Bazley against Temple for masses 3, 1 and 50 and charges −1/2, −1 and 3

In the 3D continuum (ħ = 1), three particles with masses 3, 1 and 50 and charges −1/2, −1 and 3 have
H = p₁²/6 + p₂²/2 + p₃²/100 + 1/(2r₁₂) − 3/(2r₁₃) − 3/r₂₃.
E is the bottom of the spectrum at zero total momentum.

Final and intermediate bounds are rounded outwards (lower ones down, upper ones up), with the masses around a fixed centre rounded up. Gaps come from the printed bounds.

1. Bazley's projection. Since p₃² = (p₁ + p₂)² = p₁²/3 − p₂²/2 + (3/2)((2/3)p₁ + p₂)², the kinetic energy is at least that of masses 2.95 and 1.02 around a fixed centre. Without 1/(2r₁₂) the ground state is exp(−4.425r₁₃ − 3.06r₂₃), at −3.31875 − 4.59 = −7.90875, and the next level is 2.4890625 higher. That alone gives E ≥ −7.909. The bare ground state has ⟨r₁₂⟩ = 3/8.85 + 3/6.12 − (3·4.425² + 7·4.425·3.06 + 3·3.06²)/(2·7.485³) ≤ 0.6127, so by Cauchy–Schwarz 1/(2r₁₂) is at least (1/2)/0.6127 times its projector. That lifts this one state and leaves the next level where it is.
E ≥ −7.90875 + min((1/2)/0.6127, 2.4890625) ≥ −7.093. It also shows that H's second level is at least −5.420.

2. Unscreened exponents. For ψ = exp(−4.25r₁₃ − 2.94r₂₃),
Hψ/ψ = −22797833/3000000 + 1/(600r₁₃) − 0.0012/r₂₃ + 1/(2r₁₂) − 0.2499·cos θ, with θ the angle at 3.
1/r₁₃ has mean and standard deviation 4.25, and 1/r₂₃ has 2.94; cos θ has mean 0 and variance 1/3. These are independent. Particle 2's cloud has the potential 1/r − (2.94 + 1/r)e^(−5.88r), and ⟨1/r₁₂²⟩ = ∫k dk/((1 + k²/72.25)(1 + k²/34.5744))².
⟨1/r₁₂⟩ = 4.25·2.94·(4.25² + 3·4.25·2.94 + 2.94²)/7.19³ ≈ 2.1578657
⟨1/r₁₂²⟩ = 2·12.495²·26.7061/9.4189² − 8·12.495⁴·ln(4.25/2.94)/9.4189³ ≈ 7.9997530, so Var(1/r₁₂) ≈ 3.3434
⟨1/(r₁₂r₁₃)⟩ = 4.25²·2.94·10.13/7.19² ≈ 10.405833, so their covariance is about 1.2349
⟨1/(r₁₂r₂₃)⟩ = 2.94²·4.25·11.44/7.19² ≈ 8.1292754, so their covariance is about 1.7852
⟨cos θ/r₁₂⟩ = 12.495²/7.19³ ≈ 0.42004
H's mean is −22797833/3000000 + (1/600)·4.25 − 0.0012·2.94 + (1/2)·2.1578657, between −6.517 and −6.516, so E ≤ −6.516. Its variance, about ((1/600)·4.25)² + (0.0012·2.94)² + 0.2499²/3 + (1/4)·3.3434 + (1/600)·1.2349 − 0.0012·1.7852 − 0.2499·0.42004, is at most 0.7517.
Temple's inequality, mean − variance/(second level − mean), gives E ≥ −6.517 − 0.7517/(6.516 − 5.420) ≥ −7.203.

3. Screened exponents. For ψ = exp(−4r₁₃ − 2.7r₂₃),
Hψ/ψ = −196337/30000 − 13/(150r₁₃) − 0.246/r₂₃ + 1/(2r₁₂) − 0.216·cos θ.
1/r₁₃ has mean and standard deviation 4, and 1/r₂₃ has 2.7.
⟨1/r₁₂⟩ = 4·2.7·(4² + 3·4·2.7 + 2.7²)/6.7³ ≈ 1.99975
⟨1/r₁₂²⟩ = 2·10.8²·23.29/8.71² − 8·10.8⁴·ln(4/2.7)/8.71³ ≈ 6.87648, so Var(1/r₁₂) ≈ 2.8775
⟨1/(r₁₂r₁₃)⟩ = 4²·2.7·9.4/6.7² ≈ 9.04611, so their covariance is about 1.0471
⟨1/(r₁₂r₂₃)⟩ = 2.7²·4·10.7/6.7² ≈ 6.95059, so their covariance is about 1.5513
⟨cos θ/r₁₂⟩ = 10.8²/6.7³ ≈ 0.38781
H's mean is −196337/30000 − (13/150)·4 − 0.246·2.7 + (1/2)·1.99975, between −6.556 and −6.555, so E ≤ −6.555. Its variance, about ((13/150)·4)² + (0.246·2.7)² + 0.216²/3 + (1/4)·2.8775 − (13/150)·1.0471 − 0.246·1.5513 − 0.216·0.38781, is at most 0.7402.
Temple's inequality gives E ≥ −6.556 − 0.7402/(6.555 − 5.420) ≥ −7.209.

4. Retuned exponents, aimed at Temple's bound. For ψ = exp(−4.14r₁₃ − 2.83r₂₃),
Hψ/ψ = −7.112535 − 0.0372/r₁₃ − 0.1134/r₂₃ + 1/(2r₁₂) − 0.234324·cos θ.
1/r₁₃ has mean and standard deviation 4.14, and 1/r₂₃ has 2.83.
⟨1/r₁₂⟩ = 4.14·2.83·(4.14² + 3·4.14·2.83 + 2.83²)/6.97³ ≈ 2.08634
⟨1/r₁₂²⟩ = 2·11.7162²·25.1485/9.1307² − 8·11.7162⁴·ln(4.14/2.83)/9.1307³ ≈ 7.48138, so Var(1/r₁₂) ≈ 3.1286
⟨1/(r₁₂r₁₃)⟩ = 4.14²·2.83·9.8/6.97² ≈ 9.78470, so their covariance is about 1.1473
⟨1/(r₁₂r₂₃)⟩ = 2.83²·4.14·11.11/6.97² ≈ 7.58266, so their covariance is about 1.6783
⟨cos θ/r₁₂⟩ = 11.7162²/6.97³ ≈ 0.40539
H's mean is −7.112535 − 0.0372·4.14 − 0.1134·2.83 + (1/2)·2.08634, between −6.545 and −6.544, so E ≤ −6.544. Its variance, about (0.0372·4.14)² + (0.1134·2.83)² + 0.234324²/3 + (1/4)·3.1286 − 0.0372·1.1473 − 0.1134·1.6783 − 0.234324·0.40539, is at most 0.5992.
Temple's inequality gives E ≥ −6.545 − 0.5992/(6.544 − 5.420) ≥ −7.079.

Result: −7.079 ≤ E ≤ −6.555. Relative to the trial state's total binding, 6.555, the gaps are 20.7% (no repulsion), 8.2% (Bazley), 9.9% (Temple, unscreened exponents), 10.0% (Temple, screened exponents) and 8.0% (Temple, retuned exponents). A large basis gives −6.572 (uncertified), 0.507 above the lower bound and 0.017 below the upper. By Eckart's inequality, the ground state's weight in exp(−4r₁₃ − 2.7r₂₃) is at least (6.555 − 5.420)/(7.079 − 5.420) ≥ 0.68.

Second case. Three particles with masses 3, 1 and 50 and charges −3/4, −1 and 3 have
H = p₁²/6 + p₂²/2 + p₃²/100 + 3/(4r₁₂) − 9/(4r₁₃) − 3/r₂₃.

1. Bazley's projection. Since p₃² = (p₁ + p₂)² = 0.6p₁² − 3p₂²/2 + (5/2)(0.4p₁ + p₂)², the kinetic energy is at least that of masses 2.90 and 1.04 around a fixed centre. Without 3/(4r₁₂) the ground state is exp(−6.525r₁₃ − 3.12r₂₃), at −7.340625 − 4.68 = −12.020625, and the next level is 3.51 higher. That alone gives E ≥ −12.021. The bare ground state has ⟨r₁₂⟩ = 3/13.05 + 3/6.24 − (3·6.525² + 7·6.525·3.12 + 3·3.12²)/(2·9.645³) ≤ 0.5438, so by Cauchy–Schwarz 3/(4r₁₂) is at least (3/4)/0.5438 times its projector.
E ≥ −12.020625 + min((3/4)/0.5438, 3.51) ≥ −10.642. It also shows that H's second level is at least −8.511.

2. Unscreened exponents. For ψ = exp(−6.37r₁₃ − 2.94r₂₃),
Hψ/ψ = −6946093/600000 + 11/(15000r₁₃) − 0.0012/r₂₃ + 3/(4r₁₂) − 0.374556·cos θ, with θ the angle at 3.
1/r₁₃ has mean and standard deviation 6.37, and 1/r₂₃ has 2.94; cos θ has mean 0 and variance 1/3. These are independent. Particle 2's cloud has the potential 1/r − (2.94 + 1/r)e^(−5.88r), and ⟨1/r₁₂²⟩ = ∫k dk/((1 + k²/162.3076)(1 + k²/34.5744))².
⟨1/r₁₂⟩ = 6.37·2.94·(6.37² + 3·6.37·2.94 + 2.94²)/9.31³ ≈ 2.446214
⟨1/r₁₂²⟩ = 2·18.7278²·49.2205/31.9333² − 8·18.7278⁴·ln(6.37/2.94)/31.9333³ ≈ 10.49165, so Var(1/r₁₂) ≈ 4.5077
⟨1/(r₁₂r₁₃)⟩ = 6.37²·2.94·12.25/9.31² ≈ 16.86021, so their covariance is about 1.2778
⟨1/(r₁₂r₂₃)⟩ = 2.94²·6.37·15.68/9.31² ≈ 9.960492, so their covariance is about 2.7686
⟨cos θ/r₁₂⟩ = 18.7278²/9.31³ ≈ 0.43463
H's mean is −6946093/600000 + (11/15000)·6.37 − 0.0012·2.94 + (3/4)·2.446214, between −9.742 and −9.741, so E ≤ −9.741. Its variance, about ((11/15000)·6.37)² + (0.0012·2.94)² + 0.374556²/3 + (9/16)·4.5077 + 0.0011·1.2778 − 0.0018·2.7686 − 0.561834·0.43463, is at most 2.335.
Temple's inequality, mean − variance/(second level − mean), gives E ≥ −9.742 − 2.335/(9.741 − 8.511) ≥ −11.641.

3. Screened exponents. For ψ = exp(−6.2r₁₃ − 2.4r₂₃),
Hψ/ψ = −14593/1500 − 89/(1500r₁₃) − 0.552/r₂₃ + 3/(4r₁₂) − 0.2976·cos θ.
1/r₁₃ has mean and standard deviation 6.2, and 1/r₂₃ has 2.4.
⟨1/r₁₂⟩ = 6.2·2.4·(6.2² + 3·6.2·2.4 + 2.4²)/8.6³ ≈ 2.078338
⟨1/r₁₂²⟩ = 2·14.88²·44.2/32.68² − 8·14.88⁴·ln(6.2/2.4)/32.68³ ≈ 7.662166, so Var(1/r₁₂) ≈ 3.3427
⟨1/(r₁₂r₁₃)⟩ = 6.2²·2.4·11/8.6² ≈ 13.72115, so their covariance is about 0.83545
⟨1/(r₁₂r₂₃)⟩ = 2.4²·6.2·14.8/8.6² ≈ 7.146263, so their covariance is about 2.1583
⟨cos θ/r₁₂⟩ = 14.88²/8.6³ ≈ 0.34811
H's mean is −14593/1500 − (89/1500)·6.2 − 0.552·2.4 + (3/4)·2.078338, between −9.863 and −9.862, so E ≤ −9.862. Its variance, about ((89/1500)·6.2)² + (0.552·2.4)² + 0.2976²/3 + (9/16)·3.3427 − 0.089·0.83545 − 0.828·2.1583 − 0.4464·0.34811, is at most 1.784.
Temple's inequality gives E ≥ −9.863 − 1.784/(9.862 − 8.511) ≥ −11.184.

4. Retuned exponents, aimed at Temple's bound. For ψ = exp(−6.3r₁₃ − 2.6r₂₃),
Hψ/ψ = −10.4595 − 0.024/r₁₃ − 0.348/r₂₃ + 3/(4r₁₂) − 0.3276·cos θ.
1/r₁₃ has mean and standard deviation 6.3, and 1/r₂₃ has 2.6.
⟨1/r₁₂⟩ = 6.3·2.6·(6.3² + 3·6.3·2.6 + 2.6²)/8.9³ ≈ 2.22103979
⟨1/r₁₂²⟩ = 2·16.38²·46.45/32.93² − 8·16.38⁴·ln(6.3/2.6)/32.93³ ≈ 8.71225947, so Var(1/r₁₂) ≈ 3.7792
⟨1/(r₁₂r₁₃)⟩ = 6.3²·2.6·11.5/8.9² ≈ 14.9820856, so their covariance is about 0.98953
⟨1/(r₁₂r₂₃)⟩ = 2.6²·6.3·15.2/8.9² ≈ 8.17242267, so their covariance is about 2.3977
⟨cos θ/r₁₂⟩ = 16.38²/8.9³ ≈ 0.38059
H's mean is −10.4595 − 0.024·6.3 − 0.348·2.6 + (3/4)·2.22103979, between −9.850 and −9.849, so E ≤ −9.849. Its variance, about (0.024·6.3)² + (0.348·2.6)² + 0.3276²/3 + (9/16)·3.7792 − 0.036·0.98953 − 0.522·2.3977 − 0.4914·0.38059, is at most 1.529.
Temple's inequality gives E ≥ −9.850 − 1.529/(9.849 − 8.511) ≥ −10.993.

Result: −10.642 ≤ E ≤ −9.862. Relative to the trial state's total binding, 9.862, the gaps are 21.9% (no repulsion), 7.9% (Bazley), 18.0% (Temple, unscreened exponents), 13.4% (Temple, screened exponents) and 11.5% (Temple, retuned exponents). A large basis gives −9.886 (uncertified). By Eckart's inequality, the ground state's weight in exp(−6.2r₁₃ − 2.4r₂₃) is at least (9.862 − 8.511)/(10.642 − 8.511) ≥ 0.63.